Onsager's bound for Se²³⁺

In atomic units and in the continuum, eleven electrons around a fixed charge 34 have H = Σ (pᵢ²/2 − 34/rᵢ) + Σ 1/rᵢⱼ, with 55 pairs. Bound the lowest energy E.

Final and intermediate bounds are rounded outwards (lower ones down, upper ones up), with their coefficients rounded in the safe direction. Gaps and percentages come from the printed numbers.

1. Bare shells. The repulsion is positive and can be dropped. The levels −578/n², with 2n² places each, fill as 2, 8, 1, so E ≥ −578·(2 + 8/4 + 1/9) = −21386/9 ≥ −2376.3.

2. Screened shells. Let v = δ/(e^(δr) − 1). Lowering the centrifugal 1/r² to v² + δv makes −34v solvable (Eckart), with levels −(34/n − nδ/2)²/2 for all ℓ < n. Once n²δ ≥ 68 a level counts as 0, which is higher. Their filled sum is at least
S = −(34 − δ/2)² − 4(17 − δ)² = −2312 + 170δ − 17δ²/4, if δ ≥ 68/9, which unbinds n = 3 and leaves 1 of the 11 at zero energy.
A cloud with potential Q(1/r − v) turns p²/2 − 34/r into Q/34 of the screened operator plus 1 − Q/34 of the bare one, and each is filled separately.

3. Onsager's inequality. The kernel (1 − e^(−μr))/r < 1/r is positive definite, and completing its square about a potential u(r)/r with u(0) = 0 gives Σ 1/rᵢⱼ ≥ Σ u(rᵢ)/rᵢ − ½∫(u′² + u″²/μ²)dr − 11μ/2. For u = Q(1 − rv) the integral term is Q²(δ + δ³/(5μ²))(15 − π²)/36, and (15 − π²)/36 < 1/7. The best μ/δ is near (4Q²/385)^(1/3). Here and below, the rows show the best Q from a scan of integers, and a few others.
Q = 5, μ = 0.64δ: E ≥ (5/34)S − (29/34)·2376.3 − (25/7 + 25/(35·0.64²) + 11·0.64/2)δ ≥ −2366.9 + 16.16δ − 0.625δ², at least −2262.5 for δ = 13.
Q = 8, μ = 0.87δ: E ≥ (4/17)S − (13/17)·2376.3 − (64/7 + 64/(35·0.87²) + 11·0.87/2)δ ≥ −2361.2 + 23.65δ − δ², at least −2221.4 for δ = 12.
Q = 11, μ = 1.1δ: E ≥ (11/34)S − (23/34)·2376.3 − (121/7 + 121/(35·1.1²) + 11·1.1/2)δ ≥ −2355.5 + 28.80δ − 1.375δ², at least −2205 for δ = 10.
Q = 12, μ = 1.1δ: E ≥ (6/17)S − (11/17)·2376.3 − (144/7 + 144/(35·1.1²) + 11·1.1/2)δ ≥ −2353.7 + 29.97δ − 1.5δ², at least −2204 for δ = 10.

4. A trial state. For this bound, take the filling 1s² 2p⁶ 2s² 3s¹, which needn't be the atom's own. Average over determinants and drop exchange. By Newton's theorem each pair repels by at most ⟨1/r⟩ of its later member, so each subshell sees a point charge Z* and can be hydrogenic. Within a nodeless one there is a further factor 1 − C(4n, 2n)/16ⁿ, at most 5/8 for 1s and 0.73 for 2p. Some combination of hydrogenic 1s, 2s and 3s is orthogonal to the 1s and 2s already chosen, and serves as 3s with energy at most −Z*²/18; likewise for 2s.
1s²: Z* = 34 − 5/16 = 33.6875, energy −2·33.6875²/2 ≤ −1134.8
2p⁶: Z* = 34 − 2 − 2.5·0.73 = 30.175, energy −6·30.175²/8 ≤ −682.8
2s²: Z* = 34 − 8 − 0.5 = 25.5, energy −2·25.5²/8 ≤ −162.5
3s¹: Z* = 34 − 10 = 24, energy −24²/18 = −32
The sum gives E ≤ −2012.1.

Result: −2204 ≤ E ≤ −2012.1. Relative to the trial state's total binding, 2012.1, the gaps are 18.1% (no repulsion) and 9.5% (Onsager). Screening with Q = 12 closes 47.3% of the first gap.

Uncertified slack: at Q = 12 and δ = 10 the true one-particle levels are 1s² −522.39, 2s² −101.29, 2p⁶ −98.77, 3s¹ −36.24. They sum to about −1876.2, against (6/17)S − (11/17)·2376.3 ≈ −1903.6, so step 2 loses 27.4. A numerical mean field with exchange gives −2067.0, which is 54.9 below the trial bound. That leaves 109.6 of the gap 191.9 to Onsager's step and that estimate's own error.

Second case. Onsager's bound for Mo³¹⁺. Eleven electrons around a fixed charge 42 have H = Σ (pᵢ²/2 − 42/rᵢ) + Σ 1/rᵢⱼ, with 55 pairs.

1. Bare shells. The levels −882/n², with 2n² places each, fill as 2, 8, 1, so E ≥ −882·(2 + 8/4 + 1/9) = −3626.

2. Screened shells. Their filled sum is at least
S = −(42 − δ/2)² − 4(21 − δ)² = −3528 + 210δ − 17δ²/4, if δ ≥ 28/3, which unbinds n = 3 and leaves 1 of the 11 at zero energy.

3. Onsager's inequality. The kernel (1 − e^(−μr))/r < 1/r is positive definite, and completing its square about a potential u(r)/r with u(0) = 0 gives Σ 1/rᵢⱼ ≥ Σ u(rᵢ)/rᵢ − ½∫(u′² + u″²/μ²)dr − 11μ/2. The best μ/δ is near (4Q²/385)^(1/3).
Q = 5, μ = 0.64δ: E ≥ (5/42)S − (37/42)·3626 − (25/7 + 25/(35·0.64²) + 11·0.64/2)δ ≥ −3614.4 + 16.16δ − 0.5060δ², at least −3485.4 for δ = 16.
Q = 8, μ = 0.87δ: E ≥ (4/21)S − (17/21)·3626 − (64/7 + 64/(35·0.87²) + 11·0.87/2)δ ≥ −3607.4 + 23.65δ − 0.8096δ², at least −3434.9 for δ = 15.
Q = 11, μ = 1.1δ: E ≥ (11/42)S − (31/42)·3626 − (121/7 + 121/(35·1.1²) + 11·1.1/2)δ ≥ −3600.4 + 28.80δ − 1.114δ², at least −3414.3 for δ = 13.
Q = 12, μ = 1.1δ: E ≥ (2/7)S − (5/7)·3626 − (144/7 + 144/(35·1.1²) + 11·1.1/2)δ ≥ −3598 + 29.97δ − 1.215δ², at least −3413.4 for δ = 12.

4. A trial state.
1s²: Z* = 42 − 5/16 = 41.6875, energy −2·41.6875²/2 ≤ −1737.8
2p⁶: Z* = 42 − 2 − 2.5·0.73 = 38.175, energy −6·38.175²/8 ≤ −1092.9
2s²: Z* = 42 − 8 − 0.5 = 33.5, energy −2·33.5²/8 ≤ −280.5
3s¹: Z* = 42 − 10 = 32, energy −32²/18 ≤ −56.8
The sum gives E ≤ −3168.

Result: −3413.4 ≤ E ≤ −3168. Relative to the trial state's total binding, 3168, the gaps are 14.5% (no repulsion) and 7.7% (Onsager). Screening with Q = 12 closes 46.4% of the first gap.

Uncertified slack: at Q = 12 and δ = 12 the true one-particle levels are 1s² −815.12, 2s² −168.04, 2p⁶ −165.08, 3s¹ −63.38. They sum to about −3020.2, against (2/7)S − (5/7)·3626 ≈ −3052.9, so step 2 loses 32.7. A numerical mean field with exchange gives −3239.7, which is 71.7 below the trial bound. That leaves 141 of the gap 245.4 to Onsager's step and that estimate's own error.

Third case. Onsager's bound for Tm⁵⁸⁺. Eleven electrons around a fixed charge 69 have H = Σ (pᵢ²/2 − 69/rᵢ) + Σ 1/rᵢⱼ, with 55 pairs.

1. Bare shells. The levels −4761/(2n²), with 2n² places each, fill as 2, 8, 1, so E ≥ −(4761/2)·(2 + 8/4 + 1/9) = −19573/2 ≥ −9787.

2. Screened shells. Their filled sum is at least
S = −(69 − δ/2)² − 4(69/2 − δ)² = −9522 + 345δ − 17δ²/4, if δ ≥ 46/3, which unbinds n = 3 and leaves 1 of the 11 at zero energy.

3. One kernel for everything. The kernel w = 1/r − v has a positive Fourier transform (Mathieu's inequality), and w(0) = δ/2. So the w-energy of 11 unit charges and a central −Q, self-energies included, isn't negative: Σ 1/rᵢⱼ ≥ QΣ w(rᵢ) − (11 + Q²)δ/4.
Q = 5: E ≥ (5/69)S − (64/69)·9787 − (11/4 + 25/4)δ ≥ −9768 + 16δ − 0.3080δ², at least −9561 for δ = 26.
Q = 8: E ≥ (8/69)S − (61/69)·9787 − (11/4 + 64/4)δ ≥ −9757 + 21.25δ − 0.4928δ², at least −9529 for δ = 22.
Q = 11: E ≥ (11/69)S − (58/69)·9787 − (11/4 + 121/4)δ ≥ −9745 + 22δ − 0.6776δ², at least −9567 for δ = 16.

4. Onsager's inequality. The kernel (1 − e^(−μr))/r < 1/r is positive definite, and completing its square about a potential u(r)/r with u(0) = 0 gives Σ 1/rᵢⱼ ≥ Σ u(rᵢ)/rᵢ − ½∫(u′² + u″²/μ²)dr − 11μ/2. The best μ/δ is near (4Q²/385)^(1/3).
Q = 5, μ = 0.64δ: E ≥ (5/69)S − (64/69)·9787 − (25/7 + 25/(35·0.64²) + 11·0.64/2)δ ≥ −9768 + 16.16δ − 0.3080δ², at least −9557 for δ = 26.
Q = 8, μ = 0.87δ: E ≥ (8/69)S − (61/69)·9787 − (64/7 + 64/(35·0.87²) + 11·0.87/2)δ ≥ −9757 + 23.65δ − 0.4928δ², at least −9474 for δ = 24.
Q = 11, μ = 1.1δ: E ≥ (11/69)S − (58/69)·9787 − (121/7 + 121/(35·1.1²) + 11·1.1/2)δ ≥ −9745 + 28.80δ − 0.6776δ², at least −9440 for δ = 21.
Q = 12, μ = 1.1δ: E ≥ (4/23)S − (19/23)·9787 − (144/7 + 144/(35·1.1²) + 11·1.1/2)δ ≥ −9741 + 29.97δ − 0.7392δ², at least −9438 for δ = 20.

5. A trial state.
1s²: Z* = 69 − 5/16 = 68.6875, energy −2·68.6875²/2 ≤ −4717
2p⁶: Z* = 69 − 2 − 2.5·0.73 = 65.175, energy −6·65.175²/8 ≤ −3185
2s²: Z* = 69 − 8 − 0.5 = 60.5, energy −2·60.5²/8 ≤ −915
3s¹: Z* = 69 − 10 = 59, energy −59²/18 ≤ −193
The sum gives E ≤ −9010.

Result: −9438 ≤ E ≤ −9010. Relative to the trial state's total binding, 9010, the gaps are 8.6% (no repulsion), 5.8% (Onsager, one kernel) and 4.8% (Onsager). Screening with Q = 12 closes 44.9% of the first gap.

Uncertified slack: at Q = 12 and δ = 20 the true one-particle levels are 1s² −2269.2, 2s² −507.9, 2p⁶ −502.9, 3s¹ −206.5. They sum to about −8778, against (4/23)S − (19/23)·9787 ≈ −8837, so step 2 loses 59. A numerical mean field with exchange gives −9140, which is 130 below the trial bound. That leaves 239 of the gap 428 to Onsager's step and that estimate's own error.

A hole in the bare 1s orbital sends a particle to n ≥ 3 and raises the sum in step 1 by at least 2116. So the lowest state has on average at most (9787 − 9010)/2116 ≤ 0.37 such holes.